Spectral gap of a quantum graph with nine vertices and 16 wires

The wires are AB, AD, AE, BC, BE, BH, CD, CF, CI, DI, EG, FG, FH, FI, GH, HI of length 1. The Hamiltonian is −d²/dx², with ψ continuous and outgoing slopes that add up to zero at each vertex, so λ₁ = 0. Bound the gap λ₂. How far does it rise when two vertices are merged?

Bounds are rounded outwards (lower ones down, upper ones up). Percentages and ratios come from the printed bounds.

No single cut disconnects the graph, so rearrangement compares it with a ring of the same length 16: λ₂ ≥ π²/64 ≥ 0.154.

From above, take ψ linear on each wire, with A = 12, B = 7, C = −4, D = 0, E = 12, F = −8, G = 0, H = −4, I = −8.

wire | ℓ | ∫ψ′² | ∫ψ | ∫ψ²
AB | 1 | 25 | 19/2 | 277/3
AD | 1 | 144 | 6 | 48
AE | 1 | 0 | 12 | 144
BC | 1 | 121 | 3/2 | 37/3
BE | 1 | 25 | 19/2 | 277/3
BH | 1 | 121 | 3/2 | 37/3
CD | 1 | 16 | −2 | 16/3
CF | 1 | 16 | −6 | 112/3
CI | 1 | 16 | −6 | 112/3
DI | 1 | 64 | −4 | 64/3
EG | 1 | 144 | 6 | 48
FG | 1 | 64 | −4 | 64/3
FH | 1 | 16 | −6 | 112/3
FI | 1 | 0 | −8 | 64
GH | 1 | 16 | −2 | 16/3
HI | 1 | 16 | −6 | 112/3
all | 16 | 804 | 2 | 716

With its mean removed, λ₂ ≤ 804/(716 − 2²/16) = 3216/2863 ≤ 1.124.

On all such functions, ∫ψ′² − 1.11∫ψ² has the diagonal (1.89, 2.52, 2.52, 1.89, 1.89, 2.52, 1.89, 2.52, 2.52) and the off-diagonals −1.185 for ℓ = 1. Of its pivots 1.89, 1.78, 1.73, −0.796, 7.93, 2.11, 1.47, 1.30, 0.131, one is negative, so these functions' gap exceeds 1.11. The rest of a general ψ vanishes at the vertices, adds its energy without a cross term, and costs at least π². By Cauchy–Schwarz, 1/λ₂ ≤ 1/1.11 + 1/π², so λ₂ ≥ 0.9977. Dividing the wires into equal elements, the same two arguments give:

length | nodes | lower | upper | width/upper | time
1 | 9 | 1.00 | 1.13 | 12% | 8 ms
1/2 | 25 | 1.025 | 1.054 | 2.8% | 2 ms
1/4 | 57 | 1.0295 | 1.0364 | 0.67% | 4 ms
1/8 | 121 | 1.0304 | 1.0322 | 0.17% | 10 ms

On a wire of length ℓ, a solution of energy k² is fixed by its end values, which allows an exact count. The number of levels below k² is Σ⌊kℓ/π⌋ plus the number of negative Gaussian pivots of the vertex matrix with diagonal Σ cot kℓ and off-diagonals −1/sin kℓ.

Here every kℓ is below π, so only the pivots count.

k | pivots, A to I | count
1.0152 | 1.86, 1.74, 1.69, −0.873, 7.36, 2.07, 1.43, 1.21, 0.0018 | 1
1.0153 | 1.86, 1.74, 1.69, −0.875, 7.35, 2.07, 1.43, 1.21, −0.00086 | 2

The count alone gives 1.03063 ≤ λ₂ ≤ 1.03084, and its lower bound is 6.7 times the first one.

Merging is one constraint, so the new gap lies between λ₂ and λ₃. The same count gives λ₃ ≤ 1.225, and is repeated for eight of the 36 pairs, starting where the trial ψ differs most.

merged | trial ψ at its vertices | new λ₂ ≥ | new λ₂ ≤ | change of midpoint
A with F | 12, −8 | 1.1817 | 1.1818 | +15%
A with H | 12, −4 | 1.1441 | 1.1442 | +11%
A with D | 12, 0 | 1.1547 | 1.1548 | +12%
B with H | 7, −4 | 1.1540 | 1.1541 | +12%
B with D | 7, 0 | 1.0652 | 1.0653 | +3.3%
C with F | −4, −8 | 1.0431 | 1.0432 | +1.2%
G with H | 0, −4 | 1.0530 | 1.0531 | +2.2%
F with I | −8, −8 | 1.0307 | 1.0308 | unresolved

Among these, the largest rise is 15%, for A with F.